Ground state of 24 particles with the Riesz repulsion 1/r² on a sphere under gravity

24 identical classical particles lie on the sphere ρ² + z² = 1, each with the energy U = 10(1 + z) (ρ is the distance from the z axis). Each of the 276 pairs adds v = 1/r², with r the straight-line distance. Enclose the lowest energy E₀ over all configurations.

Bounds are rounded outwards (lower ones down, upper ones up). Gaps come from the printed bounds.

The tangent in r² at r = 1.44 gives v ≥ 0.9645 − 0.23257r² (rounded outwards). All points lie in a ball of squared radius 1, so Σ_pairs r² ≤ 576, while U ≥ 0, and E₀ ≥ 132.

The best of 600 numerical descents (point group C1), with its particles grouped by place on the meridian, and with distances and energies from the unrounded positions:
particles | ρ | z | azimuths φ (°) | nearest r | ΣU | Σv within
3 | 0.76 to 0.84 | 0.54 to 0.66 | 22 164 260 | 0.75 to 0.82 | 48.28 | 1.68
4 | 0.94 to 0.99 | 0.15 to 0.35 | 75 121 205 316 | 0.66 to 0.72 | 49.86 | 3.63
9 | 0.85 to 1 | −0.53 to −0.03 | 0 40 86 127 166 208 243 284 324 | 0.6 to 0.66 | 65.42 | 30.20
6 | 0.49 to 0.77 | −0.87 to −0.64 | 3 53 108 166 254 305 | 0.57 to 0.6 | 15.71 | 20.29
2 | 0.26 to 0.32 | −0.96 to −0.95 | 10 215 | 0.568 | 0.87 | 3.10
Pairs between rows add 10.28 (1 with 2), 16.48 (1 with 3), 6.73 (1 with 4), 1.93 (1 with 5), 30.08 (2 with 3), 11.83 (2 with 4), 3.30 (2 with 5), 57.41 (3 with 4), 14.06 (3 with 5), 25.65 (4 with 5). The total, verified and rounded up, gives E₀ ≤ 416.8.

Let K(x, x′) = Σ_m K_m(s, s′) cos m(φ − φ′), s being the place on the meridian. If each K_m is a positive semidefinite form in a few functions of s, then Σ_ij K, with i = j included, is a sum of squares. Subtracting it and sharing the one-body terms among the pairs gives E₀ ≥ 276 min [v − 2K(x, x′) + W(x) + W(x′)] with W = [U − K(x, x)]/23. With functions adapted to the trial configuration above, a semidefinite program picks K at sampled positions, and the minimum is then bounded rigorously on small cells that cover all positions. Its dual, the relaxed optimum, is a pair distribution that no configuration need have. The table gives its (uncertified) particle count and mean z in zones cut midway between the rows above. Gaps are relative to 24a|v′(a)| = 124, with a = 0.621 the median nearest distance.
functions for m = 0, 1, … | relaxed optimum | lower bound | gap | seconds
5 2 2 1 | 2.07 at 0.68, 0.65 at 0.36, 9.97 at −0.18, 11.25 at −0.84, 0.06 at −0.96 | 351.7 | 53% | 7.9
7 4 3 2 1 | 1.77 at 0.62, 2.64 at 0.27, 10.79 at −0.27, 6.38 at −0.73, 2.42 at −0.94 | 392.7 | 19% | 8.8
9 6 5 4 3 3 1 1 | 2.92 at 0.59, 3.37 at 0.24, 10.21 at −0.3, 5.83 at −0.79, 1.67 at −0.96 | 410.4 | 5.2% | 10
12 9 8 7 6 5 5 4 3 1 1 | 3.68 at 0.55, 2.19 at 0.31, 10.11 at −0.24, 6.13 at −0.74, 1.89 at −0.95 | 415.5 | 1.0% | 18
13 12 11 10 9 8 7 6 5 4 3 2 1 | 3.27 at 0.58, 3.09 at 0.27, 9.61 at −0.25, 5.94 at −0.73, 2.09 at −0.95 | 415.6 | 0.97% | 20

Of the best kernel's gap of 1.2 (with shares from unrounded values), 19% is the trial's Σ_ij K, led by m = 6 (4%) and m = 3 (4%). Passing from sampled positions to whole cells loses 32%, and the rest is pairs above the minimum.

The number n of particles with z > cos(15π/32) ≈ 0.098 is 7 in the trial and 6.07 in the best kernel's relaxed optimum. Adding up the table's zones by their means would give 6.36, but the cut runs through a zone. Once n is fixed, pairs with two, one or no particles there can have separate minima. For n = 7 a new kernel gives 21 × 1.5072 + 119 × 1.5064 + 136 × 1.5055 ≥ 415.6. One more kernel is made for n = 0 to 6 together and one for n = 8 to 24 together (40 s in all), and each n takes the best bound from any kernel, the earlier ones included:
n | E, at least
0 to 7 | 415.6
8 to 10 | 415.7
11 to 12 | 415.8
13 to 14 | 415.9
15 to 16 | 416.0
17 to 19 | 416.1
20 to 21 | 416.2
22 to 23 | 416.3
24 | 416.4
No value of n is ruled out. In all, 415.6 ≤ E₀ ≤ 416.8, a gap of 0.97% against the tangent's 230%.